A local energy with a node for a Morse-like well

(a) A particle on the line has H = −d²/dx² + V with V = (1/2)e^(−3x) − 16e^(−x) (ħ²/2m = 1). E₀ < E₁ < … are its levels. Bound the excited level E₁.
(b) As in (a), with V = 2e^(−3x) − 16e^(−x).
(c) As in (a), with V = 9e^(−3x) − 16e^(−x).

Bounds are rounded outwards (lower ones down, upper ones up). Gaps and percentages come from the rounded numbers as printed.

(a) Put y = e^(−x) > 0, so that y′ = −y and V = y³/2 − 16y.

Let ξ = P exp(−∫W dx) have one node. States that vanish at ξ's node form a subspace of codimension one, on which Barta's argument works on each side, so E₁ ≥ inf U with U = Hξ/ξ = V + W′ − W² + (2WP′ − P″)/P. W is chosen to cancel the pole, and primes mean d/dx.

Take P = y − 11/4 and W = 69/16 − 7y/4. Then
  2WP′ − P″ = 7y²/2 − 77y/8 = (7y/2)(y − 11/4)
  V + W′ − W² = y³/2 − 49y²/16 + 27y/32 − 4761/256
  U = y³/2 − 49y²/16 + 139y/32 − 4761/256
  U + 119/6 = y³/2 − 49y²/16 + 139y/32 + 949/768 = (1/2)y(y − 13/4)² + (3/16)(y − 5/2)² + 49/768 ≥ 0
so E₁ ≥ −119/6 > −19.84.

Upper bound. The eigenvalues of H on any two-dimensional subspace, its Ritz values, lie above E₀ and E₁ in turn. Take φ = y^(9/2) e^(−2y) and the orthogonal χ = (y − 9/4)φ. Matrix elements are taken as (g, Hh) = ∫(g′h′ + Vgh). Averaging over the normalized φ², ⟨yⁿ⁺¹⟩/⟨yⁿ⟩ = (n + 9)/4, so ⟨y⟩ = 9/4, ⟨y²⟩ = 45/8, ⟨y³⟩ = 495/32, ⟨y⁴⟩ = 1485/32 and ⟨y⁵⟩ = 19305/128. Then
  (φ, Hφ) = ⟨y³/2 + 4y² − 34y + 81/4⟩ = 495/64 + 45/2 − 153/2 + 81/4 = −1665/64
  (φ, Hχ) = ⟨y⁴/2 + 23y³/8 − 45y² + 405y/4 − 729/16⟩ = 1485/64 + 11385/256 − 2025/8 + 3645/16 − 729/16 = −819/256
  (χ, Hχ) = ⟨y⁵/2 + 7y⁴/4 − 1711y³/32 + 425y²/2 − 567y/2 + 6561/64⟩ = 19305/256 + 10395/128 − 846945/1024 + 19125/16 − 5103/8 + 6561/64 = −10773/1024
  ‖χ‖² = ⟨y² − 9y/2 + 81/16⟩ = 45/8 − 81/8 + 81/16 = 9/16
The Ritz values solve (E + 1665/64)(E + 1197/64) = 74529/4096, so E₀ ≤ −1431/64 − √((117/32)² + 74529/4096) < −27.97 and E₁ ≤ −1431/64 + √((117/32)² + 74529/4096) < −16.74.

So −19.84 ≤ E₁ ≤ −16.74, a gap of 28% of the spacing E₁ − E₀ (11.2). Numerically (uncertified) E₁ ≈ −16.856. On the same scale the lower bound misses it by 27%, and the upper by 1.0%.

(b) Put y = e^(−x) > 0, so that y′ = −y and V = 2y³ − 16y.

Take P = y − 5/4 and W = 21/8 − 5y/2. Then
  2WP′ − P″ = 5y² − 25y/4 = 5y(y − 5/4)
  V + W′ − W² = 2y³ − 25y²/4 − 3y/8 − 441/64
  U = 2y³ − 25y²/4 + 37y/8 − 441/64
  U + 59/8 = 2y³ − 25y²/4 + 37y/8 + 31/64 = 2y(y − 8/5)² + (3/20)(y − 33/20)² + 19/250 ≥ 0
so E₁ ≥ −59/8 = −7.375.

Upper bound. Take φ = y³ e^(−3y) and the orthogonal χ = (y − 1)φ. Averaging over the normalized φ², ⟨yⁿ⁺¹⟩/⟨yⁿ⟩ = (n + 6)/6, so ⟨y⟩ = 1, ⟨y²⟩ = 7/6, ⟨y³⟩ = 14/9, ⟨y⁴⟩ = 7/3 and ⟨y⁵⟩ = 35/9. Then
  (φ, Hφ) = ⟨2y³ + 9y² − 34y + 9⟩ = 28/9 + 21/2 − 34 + 9 = −205/18
  (φ, Hχ) = ⟨2y⁴ + 7y³ − 46y² + 46y − 9⟩ = 14/3 + 98/9 − 161/3 + 46 − 9 = −10/9
  (χ, Hχ) = ⟨2y⁵ + 5y⁴ − 56y³ + 99y² − 58y + 9⟩ = 70/9 + 35/3 − 784/9 + 231/2 − 58 + 9 = −7/6
  ‖χ‖² = ⟨y² − 2y + 1⟩ = 7/6 − 2 + 1 = 1/6
The Ritz values solve (E + 205/18)(E + 7) = 200/27, so E₀ ≤ −331/36 − √((79/36)² + 200/27) < −12.690 and E₁ ≤ −331/36 + √((79/36)² + 200/27) < −5.698.

So −7.375 ≤ E₁ ≤ −5.698, a gap of 24% of the spacing E₁ − E₀ (6.98). Numerically (uncertified) E₁ ≈ −5.7348. On the same scale the lower bound misses it by 23%, and the upper by 0.53%.

(c) Put y = e^(−x) > 0, so that y′ = −y and V = 9y³ − 16y.

Take P = y − 1/2 and W = 11/8 − 15y/4. Then
  2WP′ − P″ = 15y²/2 − 15y/4 = (15y/2)(y − 1/2)
  V + W′ − W² = 9y³ − 225y²/16 − 31y/16 − 121/64
  U = 9y³ − 225y²/16 + 89y/16 − 121/64
  U + 121/64 = 9y³ − 225y²/16 + 89y/16 = 9y(y − 25/32)² + 71y/1024 ≥ 0
so E₁ ≥ −121/64 > −1.891.

Upper bound. Take φ = y^(3/2) e^(−9y/2) and the orthogonal χ = (y − 1/3)φ. Averaging over the normalized φ², ⟨yⁿ⁺¹⟩/⟨yⁿ⟩ = (n + 3)/9, so ⟨y⟩ = 1/3, ⟨y²⟩ = 4/27, ⟨y³⟩ = 20/243, ⟨y⁴⟩ = 40/729 and ⟨y⁵⟩ = 280/6561. Then
  (φ, Hφ) = ⟨9y³ + 81y²/4 − 59y/2 + 9/4⟩ = 20/27 + 3 − 59/6 + 9/4 = −415/108
  (φ, Hχ) = ⟨9y⁴ + 69y³/4 − 163y²/4 + 163y/12 − 3/4⟩ = 40/81 + 115/81 − 163/27 + 163/36 − 3/4 = −28/81
  (χ, Hχ) = ⟨9y⁵ + 57y⁴/4 − 51y³ + 187y²/6 − 52y/9 + 1/4⟩ = 280/729 + 190/243 − 340/81 + 374/81 − 52/27 + 1/4 = −263/2916
  ‖χ‖² = ⟨y² − 2y/3 + 1/9⟩ = 4/27 − 2/9 + 1/9 = 1/27
The Ritz values solve (E + 415/108)(E + 263/108) = 784/243, so E₀ ≤ −113/36 − √((19/27)² + 784/243) < −5.068 and E₁ ≤ −113/36 + √((19/27)² + 784/243) < −1.209.

So −1.891 ≤ E₁ ≤ −1.209, a gap of 18% of the spacing E₁ − E₀ (3.86). Numerically (uncertified) E₁ ≈ −1.2446. On the same scale the lower bound misses it by 17%, and the upper by 0.92%.